Li₃Be¹²⁺ as a trapezoid: a lower bound from the local energy of a combination of Slater functions

An electron moves around these fixed nuclei, with positions (x, y, z) in bohr:
  1: charge 4 at (−0.32, 0.37, 0)
  2: charge 3 at (−0.32, −0.63, 0)
  3: charge 3 at (0.55, 0.87, 0)
  4: charge 3 at (0.55, −1.13, 0)
E is the ground-state energy. In atomic units, without the constant repulsion between the nuclei, H = −∇²/2 + V, where V is the sum over the nuclei of −(charge)/(distance from the nucleus). Write Δ for ∇².
A variational calculation with many Gaussians gives E ≈ −15.95 (computed). The task is to prove a lower bound without a basis set.

Terms that are alike share a coefficient, and are written as sums:
  Σ is over all the nuclei
  Σ_A is over nucleus 1
  Σ_B is over nucleus 2
  Σ_C is over nucleus 3
  Σ_K is over the pair (1, 2), 1.0 apart
  Σ_L is over the pair (1, 3), 1.0 apart
  Σ_M is over the pair (2, 4), 1.0 apart
  Σ_N is over the pair (3, 4), 2.0 apart
Inside a sum, a is the electron's distance from the first nucleus and b from the second. So |∇a| = 1 and Δa = 2/a, and c = ∇a·∇b is the cosine of the angle between the directions to the two nuclei. Also r² = x² + y² + z².

For a positive function P, which may have cusps but no kink across a surface, the local energy of φ = P is
  W = Hφ/φ = V − ΔP/(2P).
For any state ψ, integration by parts gives ⟨ψ|H − W|ψ⟩ = ∫|∇ψ − ψ∇φ/φ|²/2 ≥ 0, so E ≥ inf W (Barta's inequality). If P is a linear combination of fixed functions, W ≥ a given bound is one linear constraint on the coefficients for each point, so the best bound comes from linear programs, and needs no integrals. Only a few constraints are active. Adding a multiple of f to P changes W at the rate ((V − W)f − Δf/2)/P. The sum of these rates, weighted by the active constraints' Lagrange multipliers, is the rate at which the best bound starts to change, so it gives the coefficient's sign. The exception is an f that outgrows P far away, as a negative coefficient would then make P negative. Limits are for ε → 0⁺. Where W diverges, the constraint is that its leading coefficient is not negative, and the rates are those of that coefficient. The rates use the printed coefficients. Multipliers and optimized values are only computed. The multipliers add up to 1, apart from those where W diverges, and negligible ones are left out. “Proved” means that P > 0 and W ≥ the bound were verified for all configurations by interval arithmetic on boxes, with 1/r as a coordinate far away, and with each pole bounded through its coefficient. Proved bounds are rounded down, and the gaps and their percentages come from the bounds and E as printed.

Far away, W tends to −k²/2 if P falls off as exp(−kr), so the bound can only approach E if k ≤ √(−2E) ≈ 5.65. Start with equal orbitals on all the nuclei, P = Σ(exp(−4.8a)). At a nucleus, W has a pole with coefficient 4.8/P minus the charge. For one nucleus of each kind:
  nucleus 1: P ≈ 1.017, coefficient 0.720
  nucleus 2: P ≈ 1.017, coefficient 1.720
  nucleus 3: P ≈ 1.008, coefficient 1.762
  nucleus 4: P ≈ 1.008, coefficient 1.762
No pole is negative, and E ≥ −20.9 is proved, which leaves a gap of 5.0 to the computed E. W is lowest at (−0.13, −0.1, 0), 0.51 from nucleus 1, which is constraint (1).

Each new term comes from a scan of simple ones, with exponents and constants sized from the variational calculation. Every candidate in turn is added, with all the coefficients roughly optimized, and is set aside if that fails or makes them very large. One of the rest is picked by how close its bound comes to the computed E, with a penalty for a long formula. The other candidates shown are sampled afterwards, favouring those that gain, but leaving out any that beat it or nearly tie. Pairs of the candidates shown are tried too, though some may be skipped. A pair is kept only if it looks clearly better than those tried that include the term picked and have no tiny coefficient. The search also tries dropping a term that it added earlier. These tries are reported only when they are adopted.

Round 1. About 150 candidates are tried for a term βf, including these:
  f = Σ_K(ab exp(−3a − 3b)), Δf = Σ_K((2a/b + 2b/a − 6a(2 + c) − 6b(2 + c) + 2c + 18ab(1 + c)) exp(−3a − 3b)).
  f = y exp(−6√(0.3 + r²)), Δf = (36r²y/(0.3 + r²) + 6r²y/((0.3 + r²)√(0.3 + r²)) − 30y/√(0.3 + r²)) exp(−6√(0.3 + r²)).
  f = Σ_A(a² exp(−4.8a)), Δf = Σ_A((6 − 28.8a + 23.04a²) exp(−4.8a)). It outgrows P far away, so β ≥ 0.
  f = Σ_A(exp(−4.8a)), Δf = Σ_A((23.04 − 9.6/a) exp(−4.8a)).
  f = y² exp(−6√(0.3 + r²)), Δf = (2 + 36r²y²/(0.3 + r²) + 6r²y²/((0.3 + r²)√(0.3 + r²)) − 42y²/√(0.3 + r²)) exp(−6√(0.3 + r²)).
  f = y exp(−6√(0.1 + r²)), Δf = (36r²y/(0.1 + r²) + 6r²y/((0.1 + r²)√(0.1 + r²)) − 30y/√(0.1 + r²)) exp(−6√(0.1 + r²)).
With all the coefficients optimized again:
  f | rate at (1) | best β | bound
  Σ_K(ab exp(−3a − 3b)) | 0.72 | 11 | −19.5
  y exp(−6√(0.3 + r²)) | −0.54 | −0.36 | −20.7
  Σ_A(a² exp(−4.8a)) | 1.1 | 2.1 | −19.2
  Σ_A(exp(−4.8a)) | 0.33 | 0.87 | −20.7
  y² exp(−6√(0.3 + r²)) | −0.13 | −1.5 | −20.7
  y exp(−6√(0.1 + r²)) | −2.9 | −0.079 | −20.7
Keep Σ_A(a² exp(−4.8a)), so that P = Σ(exp(−4.8a)) + β Σ_A(a² exp(−4.8a)).
With β = 2.1, E ≥ −19.2 is proved, which leaves a gap of 3.3.
At the optimum, the active constraints are:
  (1) (−0.24, 0.14, 0), 0.24 from nucleus 1: multiplier 0.6
  (2) (−0.23, −0.11, 0), 0.49 from nucleus 1: multiplier 0.4

Round 2. About 150 candidates are tried for a term γf, including these:
  f = Σ_A(a exp(−4.8a)), Δf = Σ_A((2/a − 19.2 + 23.04a) exp(−4.8a)).
  f = Σ_L(ab exp(−3a − 3b)), Δf = Σ_L((2a/b + 2b/a − 6a(2 + c) − 6b(2 + c) + 2c + 18ab(1 + c)) exp(−3a − 3b)).
  f = Σ_L(exp(−4.8b)/(1 + a)), Δf = Σ_L((−9.6/(b(1 + a)) + 23.04/(1 + a) − 2/(a(1 + a)²) + 9.6c/(1 + a)² + 2/(1 + a)³) exp(−4.8b)).
  f = Σ_L((a + b) exp(−2.4a − 2.4b)), Δf = Σ_L((2/a − 4.8(a + b)/a + 2/b − 4.8(a + b)/b − 9.6(1 + c) + 11.52(1 + c)(a + b)) exp(−2.4a − 2.4b)).
  f = Σ_K((a + b) exp(−2.4a − 2.4b)), Δf = Σ_K((2/a − 4.8(a + b)/a + 2/b − 4.8(a + b)/b − 9.6(1 + c) + 11.52(1 + c)(a + b)) exp(−2.4a − 2.4b)).
With all the coefficients optimized again:
  f | rates at (1), (2) | weighted sum | best γ | bound
  Σ_A(a exp(−4.8a)) | 1.0, 0.93 | 0.97 | 0.20 | −19.1
  Σ_L(ab exp(−3a − 3b)) | −0.020, 0.035 | 0.002 | no gain (meaning under about 1% of what is left to gain)
  Σ_L(exp(−4.8b)/(1 + a)) | −0.14, −0.060 | −0.11 | −0.67 | −19.1
  Σ_L((a + b) exp(−2.4a − 2.4b)) | −0.092, 0.094 | −0.018 | no gain
  Σ_K((a + b) exp(−2.4a − 2.4b)) | 0.38, 2.4 | 1.2 | 0.85 | −18.8
Keep Σ_K((a + b) exp(−2.4a − 2.4b)), so that P = Σ(exp(−4.8a)) + β Σ_A(a² exp(−4.8a)) + γ Σ_K((a + b) exp(−2.4a − 2.4b)).
With γ = 0.8 and β = 1.6, E ≥ −18.9 is proved, which leaves a gap of 3.0.
At the optimum, the active constraints are:
  (1) (0.09, 0.54, 0), 0.44 from nucleus 1: multiplier 0.56
  (2) (−0.22, 0.19, 0), 0.21 from nucleus 1: multiplier 0.44

Round 3. So far k = 4.8. Try other values in P = Σ(exp(−ka)) + β Σ_A(a² exp(−ka)) + γ Σ_K((a + b) exp(−0.5ka − 0.5kb)), optimizing the coefficients for each:
  k = 4: −19.26
  k = 4.5: −18.67
  k = 4.8: −18.80
  k = 4.9: −18.86
  k = 5.3: −19.56
  k = 5.6: −20.33
Keep k = 4.5, so that P = Σ(exp(−4.5a)) + β Σ_A(a² exp(−4.5a)) + γ Σ_K((a + b) exp(−2.25a − 2.25b)).
With γ = 0.6 and β = 0.9, E ≥ −18.7 is proved, which leaves a gap of 2.8.
At the optimum, the active constraints are:
  (1) (0.07, 0.52, 0), 0.42 from nucleus 1: multiplier 0.64
  (2) (−0.23, 0.19, 0), 0.20 from nucleus 1: multiplier 0.36

Round 4. About 150 candidates are tried for a term δf, including these:
  f = Σ_N(exp(−0.9a − 3.6b)), Δf = Σ_N((−1.8/a − 7.2/b + 0.81(17 + 8c)) exp(−0.9a − 3.6b)).
  f = Σ_L(exp(−4.5a)/(1 + b)), Δf = Σ_L((−9/(a(1 + b)) + 20.25/(1 + b) − 2/(b(1 + b)²) + 9c/(1 + b)² + 2/(1 + b)³) exp(−4.5a)).
  f = Σ_A(a exp(−6a)), Δf = Σ_A((2/a − 24 + 36a) exp(−6a)).
  f = r² exp(−4.5√(0.1 + r²)), Δf = (6 + 20.25r⁴/(0.1 + r²) + 4.5r⁴/((0.1 + r²)√(0.1 + r²)) − 31.5r²/√(0.1 + r²)) exp(−4.5√(0.1 + r²)).
  f = Σ_N(exp(−4.5a − 2.25b)), Δf = Σ_N((−9/a − 4.5/b + 5.0625(5 + 4c)) exp(−4.5a − 2.25b)).
  f = Σ_L(exp(−3.6a − 0.9b)), Δf = Σ_L((−7.2/a − 1.8/b + 0.81(17 + 8c)) exp(−3.6a − 0.9b)).
  f = Σ_B(exp(−4.5a)), Δf = Σ_B((20.25 − 9/a) exp(−4.5a)).
With all the coefficients optimized again:
  f | rates at (1), (2) | weighted sum | best δ | bound
  Σ_N(exp(−0.9a − 3.6b)) | −0.010, −0.039 | −0.020 | no gain
  Σ_L(exp(−4.5a)/(1 + b)) | 1.3, 0.86 | 1.1 | 13 | −17.92
  Σ_A(a exp(−6a)) | 0.60, 0.85 | 0.69 | 0.30 | −18.49
  r² exp(−4.5√(0.1 + r²)) | 0.29, −0.35 | 0.060 | no gain
  Σ_N(exp(−4.5a − 2.25b)) | −0.0027, −0.0086 | −0.0048 | no gain
  Σ_L(exp(−3.6a − 0.9b)) | 2.9, 0.51 | 2.0 | 0.44 | −18.13
  Σ_B(exp(−4.5a)) | −0.10, −0.68 | −0.31 | −0.83 | −18.49
Keep Σ_L(exp(−4.5a)/(1 + b)), so that P = Σ(exp(−4.5a)) + β Σ_A(a² exp(−4.5a)) + γ Σ_K((a + b) exp(−2.25a − 2.25b)) + δ Σ_L(exp(−4.5a)/(1 + b)).
With δ = 10, γ = 6 and β = 0, E ≥ −17.94 is proved, which leaves a gap of 2.0.

Round 5. The term Σ_A(a² exp(−4.5a)) now adds little, as the others alone can reach −17.92.
Drop it, so that P = Σ(exp(−4.5a)) + γ Σ_K((a + b) exp(−2.25a − 2.25b)) + δ Σ_L(exp(−4.5a)/(1 + b)).
With δ = 10 and γ = 6, E ≥ −17.94 is proved, which leaves a gap of 2.0.
At the optimum, the active constraint is:
  (1) (−0.34, 0.12, 0), 0.25 from nucleus 1: multiplier 1

Round 6. About 150 candidates are tried for a term βf, including these:
  f = Σ_N(b exp(−4.5a)), Δf = Σ_N((2/b − 9b/a + 20.25b − 9c) exp(−4.5a)).
  f = Σ_K(ab exp(−3a − 3b)).
  f = Σ_N((b² − a²) exp(−6b)), Δf = Σ_N((12a²/b − 36b − 36a² + 24ac + 36b²) exp(−6b)).
  f = Σ_K(b exp(−4.5a)), Δf = Σ_K((2/b − 9b/a + 20.25b − 9c) exp(−4.5a)).
  f = y² exp(−4.5√(0.3 + r²))/(0.3 + r²), Δf = (2/(0.3 + r²) − 31.5y²/((0.3 + r²)√(0.3 + r²)) − 14y²/(0.3 + r²)² + 20.25r²y²/(0.3 + r²)² + 22.5r²y²/((0.3 + r²)²√(0.3 + r²)) + 8r²y²/(0.3 + r²)³) exp(−4.5√(0.3 + r²)).
With all the coefficients optimized again:
  f | rate at (1) | best β | bound
  Σ_N(b exp(−4.5a)) | −0.044 | no gain
  Σ_K(ab exp(−3a − 3b)) | −0.011 | −21 | −17.64
  Σ_N((b² − a²) exp(−6b)) | −0.000044 | no gain
  Σ_K(b exp(−4.5a)) | −0.63 | −0.84 | −17.54
  y² exp(−4.5√(0.3 + r²))/(0.3 + r²) | −0.033 | −1.4 | −17.87
Keep Σ_K(b exp(−4.5a)), so that P = Σ(exp(−4.5a)) + γ Σ_K((a + b) exp(−2.25a − 2.25b)) + δ Σ_L(exp(−4.5a)/(1 + b)) + β Σ_K(b exp(−4.5a)).
With β = −0.9, δ = 8 and γ = 5, E ≥ −17.56 is proved, which leaves a gap of 1.6.
At the optimum, the active constraints are:
  (1) (0.19, −0.86, 0), 0.45 from nucleus 4: multiplier 0.81
  (2) (0.42, 0.44, 0), 0.45 from nucleus 3: multiplier 0.1
  (3) (−0.43, 0.32, 0), 0.12 from nucleus 1: multiplier 0.09

Round 7. About 150 candidates are tried for a term ηf, including these:
  f = Σ_M((a + b) exp(−2.25a − 2.25b)), Δf = Σ_M((2/a − 4.5(a + b)/a + 2/b − 4.5(a + b)/b − 9(1 + c) + 10.125(1 + c)(a + b)) exp(−2.25a − 2.25b)).
  f = Σ_N((a − b)² exp(−2.25a − 2.25b)), Δf = Σ_N((4(a − b)/a − 4.5(a − b)²/a − 4(a − b)/b − 4.5(a − b)²/b + 4(1 − c) + 10.125(1 + c)(a − b)²) exp(−2.25a − 2.25b)).
  f = Σ_C(exp(−6a)), Δf = Σ_C((36 − 12/a) exp(−6a)).
  f = Σ_N((a + b) exp(−2.25a − 2.25b)), Δf = Σ_N((2/a − 4.5(a + b)/a + 2/b − 4.5(a + b)/b − 9(1 + c) + 10.125(1 + c)(a + b)) exp(−2.25a − 2.25b)).
With all the coefficients optimized again:
  f | rates at (1), (2), (3) | weighted sum | best η | bound
  Σ_M((a + b) exp(−2.25a − 2.25b)) | 1.7, −0.024, −0.059 | 1.4 | 0.025 | −17.52
  Σ_N((a − b)² exp(−2.25a − 2.25b)) | 0.17, 0.22, −0.0064 | 0.16 | 3.1 | −17.24
  Σ_C(exp(−6a)) | −0.00096, −0.53, −0.015 | −0.055 | no gain
  Σ_N((a + b) exp(−2.25a − 2.25b)) | 0.17, 0.30, −0.039 | 0.16 | 3.4 | −17.20
Keep Σ_N((a + b) exp(−2.25a − 2.25b)), so that P = Σ(exp(−4.5a)) + γ Σ_K((a + b) exp(−2.25a − 2.25b)) + δ Σ_L(exp(−4.5a)/(1 + b)) + β Σ_K(b exp(−4.5a)) + η Σ_N((a + b) exp(−2.25a − 2.25b)).
With η = 3.4, β = −0.9, δ = 7 and γ = 3.2, E ≥ −17.21 is proved, which leaves a gap of 1.3.

In all, P = Σ(exp(−4.5a)) + 3.2 Σ_K((a + b) exp(−2.25a − 2.25b)) + 7 Σ_L(exp(−4.5a)/(1 + b)) − 0.9 Σ_K(b exp(−4.5a)) + 3.4 Σ_N((a + b) exp(−2.25a − 2.25b))
gives E ≥ −17.21. The gap is 7.9% of the binding energy, −E.